Quantum Max Cut on a graph with 7 vertices and 14 edges

On 7 qubits, hᵢⱼ = (1 − SWAPᵢⱼ)/2 projects on a singlet. Bound the top eigenvalue λ of Σ hᵢⱼ over the 14 edges 1–2, 1–5, 2–3, 2–4, 2–5, 2–6, 3–4, 3–5, 3–6, 4–5, 4–6, 5–6, 5–7, 6–7.

Bounds are rounded outwards (lower ones down, upper ones up). Percentages come from the printed bounds, and the share of λ that the matching achieves is rounded down.

Any state's score bounds λ from below. A maximum cut, {1,3,4,7} | {2,5,6}, misses 2–5, 2–6, 3–4, 5–6, and scores 10/2 as a product state. Singlets on the matching 2–6, 3–4, 5–7 leave 1/4 on the other edges, and score 3 + 11/4 = 5.75.

From above, a star of d edges has Σh ≤ (d+1)/2, so the positive parts of 2⟨h⟩ − 1 form a fractional matching. Its dual, yᵢ + yⱼ ≥ 1 with y = 1/2 on every vertex, gives λ ≤ (14 + 3.5)/2 = 8.75.

Squares of Hermitian operators are nonnegative, and expand by h² = h and {hᵢⱼ, hᵢₖ} = (hᵢⱼ + hᵢₖ − hⱼₖ)/2. Images are under the 4 symmetries generated by (3 4) and (1 7)(2 6).
  (6 − 3(h₁₂ + h₂₃ + h₂₄) − 2(h₂₅ + h₂₆))² = 36 − 12(h₁₂ + h₂₃ + h₂₄) − 9(h₂₅ + h₂₆) − 4.5(h₁₃ + h₁₄ + h₃₄) − 3(h₁₅ + h₁₆ + h₃₅ + h₃₆ + h₄₅ + h₄₆) − 2h₅₆, weight 15, 2 images
  (7 − 3(h₂₃ + h₃₅ + h₃₆) − 4h₃₄)² = 49 − 18(h₂₃ + h₃₅ + h₃₆) − 22h₃₄ − 6(h₂₄ + h₄₅ + h₄₆) − 4.5(h₂₅ + h₂₆ + h₅₆), weight 3, 2 images
  (7 − 3(h₁₅ + h₃₅ + h₄₅ + h₅₇))² = 49 − 19.5(h₁₅ + h₃₅ + h₄₅ + h₅₇) − 4.5(h₁₃ + h₁₄ + h₁₇ + h₃₄ + h₃₇ + h₄₇), weight 7
  (3 − 2(h₁₂ + h₁₅ + h₂₅))² = 9 − 6(h₁₂ + h₁₅ + h₂₅), weight 19, 2 images
The weighted sum is ≥ 0, with constant 2×15×36 + 2×3×49 + 7×49 + 2×19×9 = 2059. Dropping non-edges, each coefficient of −h should reach 297:
  1–2, 6–7: 15×12 + 19×6 = 294, short by 3 each
  1–5, 5–7: 15×3 + 7×19.5 + 19×6 = 295.5, short by 1.5 each
  2–3, 2–4, 3–6, 4–6: 15×12 + 15×3 + 3×18 + 3×6 = 297
  2–5, 5–6: 15×9 + 15×2 + 2×3×4.5 + 19×6 = 306
  2–6: 2×15×9 + 2×3×4.5 = 297
  3–4: 2×15×4.5 + 2×3×22 + 7×4.5 = 298.5
  3–5, 4–5: 2×15×3 + 3×18 + 3×6 + 7×19.5 = 298.5
Since h ≤ 1, λ ≤ (2059 + 9)/297 < 6.9630.

Diagonalization certifies 6.53884 ≤ λ ≤ 6.53885. Measured from the lower end, the stars are 34% off and these squares 6.5%. At level k of a hierarchy, a semidefinite program finds the best sum of squares of degree-k polynomials in Paulis or swaps:
  Pauli level 1 (10 moments): λ ≤ 8.0880, 24% off
  swap level 1 (47 moments): λ ≤ 6.5627, 0.36% off
  Pauli level 2 (47 moments): λ ≤ 6.5525, 0.21% off
  swap level 2 (81 moments, 0.4 s): λ ≤ 6.53885, <0.001% off

Uncertified ⟨h⟩ at swap level 1 (in brackets, the top eigenstate), for one edge of each symmetry class: 0.78 (0.76) on 1–2, 0.59 (0.60) on 1–5, 0.55 (0.60) on 2–3, 0.06 (0.04) on 2–5, 0.21 (0.14) on 2–6, 0.17 (0.00) on 3–4, 0.58 (0.61) on 3–5. The relaxation puts 7.600 on the 21 pairs within {1…7}, where a total spin ≥ 1/2 allows (7 − 1)(7 + 3)/8 = 7.5. That constraint alone gives 6.5555, closing 30% of the gap.

Total spin 7/2 scores 0. For each lower total spin S, the top eigenvalue, and its bound from swap level 1 with ⟨hS²⟩ = S(S+1)⟨h⟩ imposed:
  S = 5/2, irrep [6,1], dimension 7 − 1 = 6: 3.5; bound 3.501
  S = 3/2, irrep [5,2], dimension 21 − 7 = 14: x/2 ≈ 5.618, where x² − 18x + 76 = 0; bound 5.619
  S = 1/2, irrep [4,3], dimension 35 − 21 = 14: x/2 ≈ 6.539, where x⁴ − 40x³ + 590x² − 3800x + 9005 = 0; bound 6.552
Only S = 1/2 has a bound reaching λ.

By the printed squares alone, the matching achieves 5.75/6.9630 ≥ 82.5% of λ.